A two-dimensional donor in a magnetic field, with a flux line: moment bounds

In effective atomic units H = ½(p + A)² − 1/r in the continuum plane, with A_φ = 2r + 0.25/r and no spin. Enclose E, the lowest level that goes as e^(imφ) with m = −3 and vanishes at the origin.

Bounds are rounded outwards (lower ones down, upper ones up). Gaps and percentages come from the printed numbers.

The radial potential is 3.78125/r² − 1/r − 5.5 + 2r². Without the charge, the lowest radial function is g = r^(11/4) exp(−r²), at 2. Write E = 2 − b. Then b > 0, and dropping the r² term gives b ≤ 2551/338.

The true radial function ψ is positive, so μⱼ = ∫rʲgψ dr are moments of a positive measure. Testing the equation against rʲg gives (b + 2j)μⱼ₊₁ = μⱼ + ½j(j + 11/2)μⱼ₋₁. From μ₀ = 1,
  μ₁ = 1/b
  μ₂ = (μ₁ + (13/4)μ₀)/(b + 2) = (4 + 13b)/[4b(2 + b)]
  μ₃ = (μ₂ + (15/2)μ₁)/(b + 4) = (64 + 43b)/[4b(2 + b)(4 + b)]
  μ₄ = (μ₃ + (51/4)μ₂)/(b + 6) = (1072 + 3028b + 663b²)/[16b(2 + b)(4 + b)(6 + b)]
  μ₅ = (μ₄ + 19μ₃)/(b + 8) = (30256 + 27500b + 3931b²)/[16b(2 + b)(4 + b)(6 + b)(8 + b)]
  μ₆ = (μ₅ + (105/4)μ₄)/(b + 10) = (1021504 + 2766080b + 890584b² + 69615b³)/[64b(2 + b)(4 + b)(6 + b)(8 + b)(10 + b)]

So every Hankel determinant of the moments is positive. Each is cleared of positive factors here, and solved within the interval left so far.
  μ₀μ₂ − μ₁²: −8 + 13b² > 0, so b ≥ 0.78446.
  μ₁μ₃ − μ₂²: 448 + 168b − 608b² − 169b³ > 0, so b ≤ 0.88756.
  3×3, from μ₀ to μ₄: 11776 − 15104b − 61504b² + 3456b³ + 62328b⁴ + 27684b⁵ + 3211b⁶ > 0, so b ≥ 0.82635.
  3×3, from μ₁ to μ₅: 27578368 + 47152640b − 4719360b² − 55113280b³ − 49599552b⁴ − 18542760b⁵ − 3054620b⁶ − 181337b⁷ > 0, so b ≤ 0.83025.
  4×4, from μ₀ to μ₆: 155109818368 + 549542166528b + 191225397248b² − 1282128904192b³ − 1562125078528b⁴ + 47412289536b⁵ + 1149254545408b⁶ + 900682781696b⁷ + 344872093888b⁸ + 75744945216b⁹ + 9677073792b¹⁰ + 667355832b¹¹ + 19160037b¹² > 0, so b ≥ 0.82828.

To illustrate, take b a little off the final result. At b = 0.82, μ₁ to μ₄ are 1.21951, 1.58493, 2.22641 and 3.28949, and the matrix from μ₀ has pivots 1.00, 0.0977 and −0.10. At b = 0.84, μ₁ to μ₅ are 1.19048, 1.56355, 2.16779, 3.23144 and 5.02483, and the matrix from μ₁ has pivots 1.19, 0.114 and −0.22. So both are excluded.

Exact root isolation continues this, with abs(b) taken at the last upper bound:
last moment | degree in b | b ≥ | b ≤ | gap/abs(b) | seconds
μ₂ | 2 | 0.7 | 7.6 | 8.3 | <0.001
μ₃ | 3 | 0.78 | 0.89 | 0.13 | 0.001
μ₄ | 6 | 0.826 | 0.888 | 0.075 | 0.003
μ₅ | 7 | 0.8263 | 0.8303 | 0.0048 | 0.003
μ₆ | 12 | 0.8282 | 0.8303 | 0.0025 | 0.006
μ₇ | 14 | 0.82828 | 0.82848 | 2.4e-4 | 0.008
μ₈ | 20 | 0.828386 | 0.828472 | 1.0e-4 | 0.01
μ₉ | 22 | 0.8283860 | 0.8283958 | 1.2e-5 | 0.02
μ₁₀ | 30 | 0.8283914 | 0.8283958 | 5.3e-6 | 0.03
μ₁₁ | 33 | 0.82839148 | 0.82839205 | 6.9e-7 | 0.05
So 1.17160795 ≤ E ≤ 1.17160852. First-order theory gives b ≈ √2·Γ(13/4)/Γ(15/4) ≈ 0.8151, which understates the binding by 1.6%.